Barta bounds for the 8hφ level of OH⁸⁺ at R = 2.5

An electron in ℝ³ has H = −½Δ − 8/r_A − 1/r_B in atomic units, with A and B fixed 2.5 apart. With ξ = (r_A+r_B)/2.5 and η = (r_B−r_A)/2.5, 8hφ is ρ³e^(3iφ)f(ξ)g(η), in cylindrical ρ and φ, where f has 2 nodes and g has 2 nodes. We enclose its energy E without any integral.

Bounds are rounded outwards (lower ones down, upper ones up). Gaps come from the printed bounds.

For E = −(8/25)p², 2r_Ar_B(H−E) acts on fg as the sum of
X = −(ξ²−1)∂² − 8ξ∂ + p²(ξ²−1) − 22.5ξ and Y = −(1−η²)∂² + 8η∂ + p²(1−η²) − 17.5η.
X's third eigenvalue α and Y's third β grow with p and cancel at 8hφ, so α + β ≥ 0 at some p proves E ≥ −(8/25)p². Barta's inequality, applied between the nodes, keeps them within the ranges of Xf/f and Yg/g for trial functions with the right numbers of nodes. These ratios have poles unless Xf and Yg vanish at the nodes.

From below, take p = 1.41, t = (ξ−1)/(ξ+1) in [0,1), and f = (ξ+1)^(3.979) e^(−1.41ξ)h(t). Then Xf/f has the term (2.82×7.979 − 22.5)ξ ≥ 0.00078, and the rest is −27.1368 − 27.7694t − [t(1−t)²h″ + (4 + 0.318t − 9.958t²)h′]/h. Put h = (t−0.5483)(t−0.7117)exp(∫v dt) with v ≈ 1.0193 − 0.3214t, which makes Xf vanish at 0.5483 and 0.7117. That makes the rest
−18.2984 − 3.8391t + 6.5045t² − 4.0463t³ + 0.8618t⁴ − 0.1033t⁵,
whose turning and end values are −18.2984 at t = 0, −19.0472 at 0.49, −18.9206 at 0.99 and −18.9209 at 1. Adding the ξ term's 0.00078, α ≥ −19.047.
Put g = (η+0.052)(η−0.547)exp(∫v dη) with v = ℓ + (η+0.052)(η−0.547)(0.002), where ℓ ≈ 1.4602 − 0.0136η has the least degree that makes Yg vanish at −0.052 and 0.547. Then Yg/g = 1.9881 − 17.5η − 1.9881η² − (1−η²)(2.1174 − 0.0386η + 0.0061η² − (6×10⁻⁵)η³ + (4×10⁻⁶)η⁴) + 8η(1.4601 − 0.0146η + 0.002η²) − (−19.4938 − 5.8192η + 0.0564η² − 0.008η³), the last bracket coming from differentiating the factor (η+0.052)(η−0.547). That is
19.3645 + 0.0388η − 0.0499η² − 0.0146η³ + 0.0060η⁴ − (6×10⁻⁵)η⁵ + (4×10⁻⁶)η⁶,
whose turning and end values are 19.2964 at η = −1, 19.3714 at 0.35 and 19.3448 at 1. So β ≥ 19.296, α + β ≥ 0.249, and E ≥ −(8/25)(1.41)² ≥ −0.6362. Here and below, coefficients are shown rounded, but each step and value uses the exact ones.

From above, take p = 1.402, and f = (ξ+1)^(4.024) e^(−1.402ξ)h(t). Then Xf/f has the term (2.804×8.024 − 22.5)ξ ≤ −0.000704, and the rest is −27.3793 − 28.2646t − [t(1−t)²h″ + (4 + 0.44t − 10.048t²)h′]/h. Put h = (t−0.5528)(t−0.7143)exp(∫v dt) with v ≈ 1.2748 − 0.6992t, which makes Xf vanish at 0.5528 and 0.7143. That makes the rest
−19.6426 − 1.4968t + 7.8300t² − 9.2093t³ + 2.7606t⁴ − 0.4889t⁵,
whose turning and end values are −19.6426 at t = 0, −19.7249 at 0.12, −19.3913 at 0.60 and −20.2470 at 1. Adding the ξ term's −0.000704, α ≤ −19.392.
Put g = (η+0.052)(η−0.547)exp(∫v dη) with v = ℓ + (η+0.052)(η−0.547)(0.003), where ℓ ≈ 1.4602 − 0.0136η has the least degree that makes Yg vanish at −0.052 and 0.547. Then Yg/g = 1.9656 − 17.5η − 1.9656η² − (1−η²)(2.1168 − 0.0381η + 0.0090η² − (9×10⁻⁵)η³ + (9×10⁻⁶)η⁴) + 8η(1.4601 − 0.0151η + 0.003η²) − (−19.4947 − 5.8152η + 0.0574η² − 0.012η³)
= 19.3436 + 0.0340η − 0.0359η² − 0.0020η³ + 0.0090η⁴ − (9×10⁻⁵)η⁵ + (9×10⁻⁶)η⁶,
whose turning and end values are 19.2847 at η = −1, 19.3519 at 0.52 and 19.3486 at 1. So β ≤ 19.352, α + β ≤ −0.04, and E ≤ −(8/25)(1.402)² ≤ −0.6289.

At p = 1.41, α's floor −19.047 becomes −21.94 with the node 0.5483 at 0.5383, −38.17 with the node 0.5483 at 0.5583, −54.97 with the node 0.7117 at 0.7017 and −25.02 with the node 0.7117 at 0.7217. At p = 1.41, β's floor 19.296 becomes 16.04 with the node −0.052 at −0.102, 8.69 with the node −0.052 at −0.002, 6.74 with the node 0.547 at 0.497, 13.89 with the node 0.547 at 0.597 and 19.319 without the coefficient 0.002. A floor can rise here because the certificate's numbers were rounded. Without (ξ+1)^(3.979), Xf/f would fall like −11.22ξ and give no bound.

Tuning p, the nodes and the polynomials in the two exponents, of the listed degrees in t and η, gives these bounds on E. It starts from a fit to the finite-difference results below. The slack is how far the floors lie under α and β at the true p.
degrees | lower | upper | gap/(−E) | slack under α, β | time
2, 2 | −0.6320 | −0.6301 | 0.30% | 0.04, 0.005 | 0.1 s
2, 3 | −0.6319 | −0.6302 | 0.27% | 0.04, 0.0003 | 90 ms
3, 4 | −0.63144 | −0.63118 | 0.041% | 0.002, 4×10⁻⁵ | 0.1 s
3, 5 | −0.63144 | −0.63118 | 0.041% | 0.002, 3×10⁻⁶ | 0.1 s
4, 6 | −0.631418 | −0.631402 | 0.0025% | 0.0005, <10⁻⁶ | 0.2 s
5, 8 | −0.6314119 | −0.6314091 | 0.00044% | 3×10⁻⁵, <10⁻⁶ | 0.2 s
6, 10 | −0.63141153 | −0.63141127 | 4.1×10⁻⁵% | 8×10⁻⁶, <10⁻⁶ | 0.2 s

Finite differences, uncertified, give E ≈ −0.631411 and α = −β ≈ −19.34, with f vanishing at t ≈ 0.551 and 0.713 and g vanishing at η ≈ −0.052 and 0.547.